A sum of squares for an Anderson impurity model on a trigonal bipyramid

The operator cᵢσ removes an electron of spin σ, with nᵢσ = c†ᵢσcᵢσ and nᵢ = nᵢ↑ + nᵢ↓. Summing over both spins, over all sites and over the bonds 1–2, 1–3, 1–4, 1–5, 2–3, 2–4, 2–5, 3–4, 3–5, H = −Σ t(c†ᵢσcⱼσ + h.c.) + Σ U nᵢ↑nᵢ↓ + Σ ε nᵢ. There are N particles. Enclose the lowest eigenvalue E₀ for
  (a) t = 1 on 1–2, 1–3, 2–3 and 3 elsewhere; U = 4 on site 1 and 0 elsewhere; ε = −1 on site 1 and 0 elsewhere; N = 5
  (b) t = 1; U = 6 on site 1 and 0 elsewhere; ε = −1 on site 1 and 0 elsewhere; N = 4

Bounds are rounded outwards (lower ones down, upper ones up). Unless stated otherwise, percentages come from the rounded numbers as printed.

(a) The aim is to write the energy as a constant plus squares A†A, whose means cannot be negative. H is unchanged by complex conjugation, ↑ ↔ ↓ and the site permutations (2 3) and (4 5). Average the ground state over the group that these generate, and write ≃ between operators that then have equal means. Then H ≃ −2n₁↑ − 8c†₁↑c₂↑ − 24c†₁↑c₄↑ − 4c†₂↑c₃↑ − 48c†₂↑c₄↑ + 4n₁↑n₁↓. Take
  A₁ = 6c₁↑ + 11c₂↑ + 3c₃↑ − 9c₄↑ − 9c₅↑
    A₁†A₁ = 36n₁↑ + 121n₂↑ + 9n₃↑ + 81n₄↑ + 81n₅↑ + (66c†₁↑c₂↑ + 18c†₁↑c₃↑ − 54c†₁↑c₄↑ − 54c†₁↑c₅↑ + 33c†₂↑c₃↑ − 99c†₂↑c₄↑ − 99c†₂↑c₅↑ − 27c†₃↑c₄↑ − 27c†₃↑c₅↑ + 81c†₄↑c₅↑ + h.c.) ≃ 36n₁↑ + 130n₂↑ + 162n₄↑ + 168c†₁↑c₂↑ − 216c†₁↑c₄↑ + 66c†₂↑c₃↑ − 504c†₂↑c₄↑ + 162c†₄↑c₅↑
  A₂ = 5c†₁↑ + 5c†₂↑ + 4c†₃↑ + 4c†₄↑ + 5c†₅↑
    A₂†A₂ = 107 − 25n₁↑ − 25n₂↑ − 16n₃↑ − 16n₄↑ − 25n₅↑ − (25c†₁↑c₂↑ + 20c†₁↑c₃↑ + 20c†₁↑c₄↑ + 25c†₁↑c₅↑ + 20c†₂↑c₃↑ + 20c†₂↑c₄↑ + 25c†₂↑c₅↑ + 16c†₃↑c₄↑ + 20c†₃↑c₅↑ + 20c†₄↑c₅↑ + h.c.) ≃ 107 − 25n₁↑ − 41n₂↑ − 41n₄↑ − 90c†₁↑c₂↑ − 90c†₁↑c₄↑ − 40c†₂↑c₃↑ − 162c†₂↑c₄↑ − 40c†₄↑c₅↑
  A₃ = n₁↑n₁↓
    A₃² = n₁↑n₁↓
  (Σn − 5) ≃ −5 + 2n₁↑ + 4n₂↑ + 4n₄↑, whose mean is 0
Let W = A₁†A₁ + 4A₂†A₂ + 96A₃² + 8(Σn − 5), and compare it with the energy term by term:
operator | coefficient in W | in 24H
c†₁↑c₂↑ | 168 + 4·(−90) = −192 | −192
c†₁↑c₄↑ | −216 + 4·(−90) = −576 | −576
c†₂↑c₃↑ | 66 + 4·(−40) = −94 | −96
c†₂↑c₄↑ | −504 + 4·(−162) = −1152 | −1152
n₁↑n₁↓ | 96 | 96
n₁↑ | 36 + 4·(−25) + 8·2 = −48 | −48
n₂↑ | 130 + 4·(−41) + 8·4 = −2 | 0
n₄↑ | 162 + 4·(−41) + 8·4 = 30 | 0
c†₄↑c₅↑ | 162 + 4·(−40) = 2 | 0
1 | 4·107 + 8·(−5) = 388 | 0
So 24H ≃ W − 388 + 2n₂↑ − 30n₄↑ − 2c†₂↑c₃↑ − 2c†₄↑c₅↑. As ⟨W⟩ ≥ 0 and products of n's have means in [0, 1] and the other terms in [−½, ½], E₀ ≥ (−388 − 30 − 1 − 1)/24 = −35/2 = −17.5.

For an upper bound, take the product (unnormalized; a ket lists its sites' occupations 0, ↑, ↓ or 2, and its own creation operators stand in the order of those sites, ↑ before ↓):
  4|2↑0⟩ + 2|20↑⟩ − 6|↑20⟩ − 7|↑↑↓⟩ + 4|↑↓↑⟩ − 5|↑02⟩ + 3|↓↑↑⟩ − 3|02↑⟩ + 4|0↑2⟩ on sites 1, 3 and 5, with ⟨c†₁↑c₃↑⟩ = −19/90, ⟨c†₁↓c₃↓⟩ = 41/180, ⟨c†₁↑c₅↑⟩ = 29/90, ⟨c†₁↓c₅↓⟩ = 5/18, ⟨c†₃↑c₅↑⟩ = 67/180, ⟨c†₃↓c₅↓⟩ = 37/90, ⟨n₁↑n₁↓⟩ = 1/9, ⟨n₁↑⟩ = 73/90, ⟨n₁↓⟩ = 29/180
  |20⟩ + |↑↓⟩ − |↓↑⟩ + |02⟩ on sites 2 and 4, with ⟨c†₂↑c₄↑⟩ = ⟨c†₂↓c₄↓⟩ = 1/2
The blocks are created one after another. Between two of them, hopping has mean 0, and densities are independent. This gives −2·(−19/90) − 2·(41/180) − 6·(29/90) − 6·(5/18) − 12·(1/2) − 6·(67/180) − 6·(37/90) = −43/3 from the hopping, 4·(1/9) = 4/9 from the interaction and −73/90 − 29/180 = −35/36 from the site terms. So ⟨H⟩ = −535/36 ≤ −14.8611.

Hence −17.5 ≤ E₀ ≤ −14.8611, a gap of 18% of the energy that the trial state gains by hopping (14.333). Numerically (uncertified) E₀ ≈ −16.3235, so the upper bound has 55% of the slack. Of the unrounded lower bound's slack in the ground state, in shares rounded to add up, the squares in turn hold 1%, 24%, 36%, and the leftover terms 39%.

(b) Average as before. Then H ≃ −2n₁↑ − 8c†₁↑c₂↑ − 8c†₁↑c₄↑ − 4c†₂↑c₃↑ − 16c†₂↑c₄↑ + 6n₁↑n₁↓. Take
  A₁ = 4c₁↑ + 11c₂↑ − c₃↑ − 8c₄↑ − 8c₅↑ + 3n₁↓c₁↑
    A₁†A₁ = 16n₁↑ + 121n₂↑ + n₃↑ + 64n₄↑ + 64n₅↑ + 33n₁↑n₁↓ + (44c†₁↑c₂↑ − 4c†₁↑c₃↑ − 32c†₁↑c₄↑ − 32c†₁↑c₅↑ − 11c†₂↑c₃↑ − 88c†₂↑c₄↑ − 88c†₂↑c₅↑ + 8c†₃↑c₄↑ + 8c†₃↑c₅↑ + 64c†₄↑c₅↑ + 33n₁↓c†₁↑c₂↑ − 3n₁↓c†₁↑c₃↑ − 24n₁↓c†₁↑c₄↑ − 24n₁↓c†₁↑c₅↑ + h.c.) ≃ 16n₁↑ + 122n₂↑ + 128n₄↑ + 80c†₁↑c₂↑ − 128c†₁↑c₄↑ − 22c†₂↑c₃↑ − 320c†₂↑c₄↑ + 128c†₄↑c₅↑ + 33n₁↑n₁↓ + 60n₁↑c†₁↓c₂↓ − 96n₁↑c†₁↓c₄↓
  A₂ = 11c†₁↑ + 10c†₂↑ + 10c†₃↑ + 8c†₄↑ + 8c†₅↑ − 3n₁↓c†₁↑
    A₂†A₂ = 449 − 121n₁↑ − 57n₁↓ − 100n₂↑ − 100n₃↑ − 64n₄↑ − 64n₅↑ + 57n₁↑n₁↓ − (110c†₁↑c₂↑ + 110c†₁↑c₃↑ + 88c†₁↑c₄↑ + 88c†₁↑c₅↑ + 100c†₂↑c₃↑ + 80c†₂↑c₄↑ + 80c†₂↑c₅↑ + 80c†₃↑c₄↑ + 80c†₃↑c₅↑ + 64c†₄↑c₅↑ − 30n₁↓c†₁↑c₂↑ − 30n₁↓c†₁↑c₃↑ − 24n₁↓c†₁↑c₄↑ − 24n₁↓c†₁↑c₅↑ + h.c.) ≃ 449 − 178n₁↑ − 200n₂↑ − 128n₄↑ − 440c†₁↑c₂↑ − 352c†₁↑c₄↑ − 200c†₂↑c₃↑ − 640c†₂↑c₄↑ − 128c†₄↑c₅↑ + 57n₁↑n₁↓ + 120n₁↑c†₁↓c₂↓ + 96n₁↑c†₁↓c₄↓
  A₃ = 4n₁↑ − 5c†₁↑c₃↑ + 6n₁↑n₁↓
    A₃†A₃ = 16n₁↑ + 25n₃↑ + 84n₁↑n₁↓ − 25n₁↑n₃↑ − (20c†₁↑c₃↑ + 30n₁↓c†₁↑c₃↑ + h.c.) ≃ 16n₁↑ + 25n₂↑ − 40c†₁↑c₂↑ + 84n₁↑n₁↓ − 25n₁↑n₂↑ − 60n₁↑c†₁↓c₂↓
Let W = A₁†A₁ + A₂†A₂ + 3A₃†A₃:
operator | in W | in 60H
c†₁↑c₂↑ | 80 − 440 + 3·(−40) = −480 | −480
c†₁↑c₄↑ | −128 − 352 = −480 | −480
c†₂↑c₃↑ | −22 − 200 = −222 | −240
c†₂↑c₄↑ | −320 − 640 = −960 | −960
n₁↑n₁↓ | 33 + 57 + 3·84 = 342 | 360
n₁↑ | 16 − 178 + 3·16 = −114 | −120
n₂↑ | 122 − 200 + 3·25 = −3 | 0
n₁↑c†₁↓c₂↓ | 60 + 120 + 3·(−60) = 0 | 0
n₄↑ | 128 − 128 = 0 | 0
c†₄↑c₅↑ | 128 − 128 = 0 | 0
n₁↑c†₁↓c₄↓ | −96 + 96 = 0 | 0
n₁↑n₂↑ | 3·(−25) = −75 | 0
1 | 449 | 0
So 60H ≃ W − 449 − 6n₁↑ + 3n₂↑ − 18c†₂↑c₃↑ + 18n₁↑n₁↓ + 75n₁↑n₂↑. Thus E₀ ≥ (−449 − 6 − 9)/60 = −116/15 ≥ −7.7334.

For an upper bound, fill the orthogonal orbitals (4, 4, 4, 3, 3) and (0, 0, 0, −1, 1) with both spins. Then γᵢⱼ = ⟨c†ᵢcⱼ⟩ for one spin is the sum of vᵢvⱼ/|v|² over the orbitals v, so γ₁₁ = γ₂₂ = γ₃₃ = γ₁₂ = γ₁₃ = γ₂₃ = 8/33, γ₄₄ = γ₅₅ = 7/11, γ₁₄ = γ₁₅ = γ₂₄ = γ₂₅ = γ₃₄ = γ₃₅ = 2/11. By Wick's theorem, ⟨nᵢnⱼ⟩ = γᵢᵢγⱼⱼ − γᵢⱼ², without the last term for opposite spins, so ⟨n₁↑n₁↓⟩ = 64/1089. This gives −12·(8/33) − 24·(2/11) = −80/11 from the hopping, 6·(64/1089) = 128/363 from the interaction and −2·(8/33) = −16/33 from the site terms. So ⟨H⟩ = −896/121 ≤ −7.4049.

Hence −7.7334 ≤ E₀ ≤ −7.4049, a gap of 4.5% of the energy that the trial state gains by hopping (7.273). Numerically E₀ ≈ −7.5307, so the lower bound has 62% of the slack. The squares hold 3%, 6%, 4%, and the leftover terms 87%.